Enclosing the natural occupation numbers of quinolizinium

Quinolizinium, C₉H₈N⁺, has the SMILES c1cc[n+]2ccccc2c1, whose order numbers its heavy atoms. It is held planar, with these (y, z) in Å and their images under y → −y: C1 (−2.43, 0.70), C2 (−2.39, −0.72), C3 (−1.20, −1.37), N4 (0, −0.67), C8 (1.25, 1.40), C9 (0, 0.73). Hydrogens lie on the outer bisectors, with C–H = 1.09 Å. Ĥ is the Coulomb Hamiltonian of 8 of its 10 valence π electrons (60 electrons in all are frozen) in 8 orbitals: π₂² π₃² π₄² π₅² of Hartree–Fock (RHF) in 6-31G, and the lowest 4 of the 5 virtual π combinations closest to the STO-3G space. Its rounded integrals define a finite-basis problem, not the continuum one. Energies are in mEh, with totals counted from E(RHF) = −399.564 Eh. The Fock levels are π₂ −633 (18% each on C2 and C6), π₃ −611 (21% each on C10 and C8), π₄ −540 (22% each on C2 and C6), π₅ −477 (19% each on C10 and C8), π₆ −40 (24% on C9), π₇ −16, π₈ 78 (16% each on C3 and C5) and π₉ 190 (19% each on C1 and C7). Percentages are uncertified weights of orbitals on atoms and, below, of vectors in excitations i → a of the RHF determinant (only the largest are listed).

ψ is the lowest of 900 ¹A₁ states (in C₂v), and n₁ ≥ … ≥ n₈ are the eigenvalues of its spin-summed one-electron density matrix. Given sharp floors L under its energy and β under the next level, bound them from the energies E and occupations of trial states φ: Ritz vectors in the Hartree–Fock determinant's Krylov spaces. Bounds are rounded outwards. Widths are taken from the printed bounds; other table entries, intermediate steps and diagnostics use unrounded values.

As an exception, sums of occupations come from their rounded bounds. The margin (±) from Weyl's inequality is rounded up.

The second ¹A₁ level (46% π₅ → π₇), rounded down, is β = 202. A verified Cholesky factorization of Ĥ − β plus a rank-one term proves that only ψ lies below it (this step needs the whole matrix, and is not timed below). A converged Temple bound gives L ≈ −77.132. By Eckart, the angle between φ and ψ has sin²θ ≤ (E − L)/(β − L). Half of any orbital's occupation is a probability, sin²α, and no measurement separates two states by more than their angle, so α moves by at most θ. By min–max this holds for each n_k.

Krylov 4 lies 0.56474 above L, so θ ≤ arcsin √(0.56474/279.132) ≈ 0.04500. Its n₅ = 0.0734 has α = 0.1927, so ψ's lies between 2 sin²(0.1927 − θ) and 2 sin²(0.1927 + θ), in [0.043, 0.111]. Its n₄ = 1.9276 has α = 1.3794, so ψ's lies between 2 sin²(1.3794 − θ) and 2 sin²(1.3794 + θ), in [1.890, 1.958]. Weyl's inequality with the trace distance gives only n₅ = 0.0734 ± 0.0900, which does not even prove it positive. The last column divides by the uncertified true n₅ = 0.0792.
φ | dimension | ms to find φ | E − L | θ ≤ | true θ (uncertified) | n₄ of φ | of ψ | n₅ of φ | of ψ | width/n₅
RHF | 1 | <0.1 | 77.1 | 0.554 | 0.33 | 2 | [1.447, 2] | 0 | [0, 0.553] | 7.0
Krylov 2 | 2 | 1 | 9.79 | 0.189 | 0.12 | 1.9577 | [1.784, 2] | 0.0439 | [0, 0.219] | 2.8
Krylov 4 | 4 | 2 | 0.565 | 0.0450 | 0.031 | 1.9276 | [1.890, 1.958] | 0.0734 | [0.043, 0.111] | 0.86
Krylov 6 | 6 | 3 | 0.0550 | 0.0141 | 0.011 | 1.9213 | [1.910, 1.932] | 0.0782 | [0.067, 0.090] | 0.29
Krylov 8 | 8 | 4 | 0.00644 | 0.00481 | 0.0036 | 1.9205 | [1.9166, 1.9243] | 0.0790 | [0.0753, 0.0829] | 0.096
Krylov 12 | 12 | 5 | 8.44×10⁻⁵ | 0.000550 | 0.00041 | 1.9205 | [1.92006, 1.92093] | 0.0792 | [0.07878, 0.07965] | 0.011

With Krylov 12's θ ≤ 0.000550:
occupation | φ's natural orbital | in φ | α | in ψ
n₁ | 100% π₂ | 1.96548 | 1.43903 | [1.96519, 1.96577]
n₂ | 100% π₃ | 1.96096 | 1.43062 | [1.96065, 1.96127]
n₃ | 100% π₄ | 1.94152 | 1.39895 | [1.94114, 1.94189]
n₄ | 100% π₅ | 1.92050 | 1.37008 | [1.92006, 1.92093]
n₅ | 100% π₇ | 0.07921 | 0.20035 | [0.07878, 0.07965]
n₆ | 92% π₆ | 0.05440 | 0.16569 | [0.05404, 0.05477]
n₇ | 92% π₈ | 0.04588 | 0.15205 | [0.04555, 0.04622]
n₈ | 100% π₉ | 0.03204 | 0.12692 | [0.03176, 0.03233]

The weak occupations, from n₅ on, add up to [0.2101, 0.2130], while 8 less the others gives [0.2101, 0.2130]. Between 0.02 and 1.98, a common rule for choosing active orbitals, lie n₁ to n₈, and provably no others. Lowering L by 0.1 would widen n₅ to [0.065, 0.095], by 1 to [0.039, 0.133] and by 10 to [0.0003, 0.2855].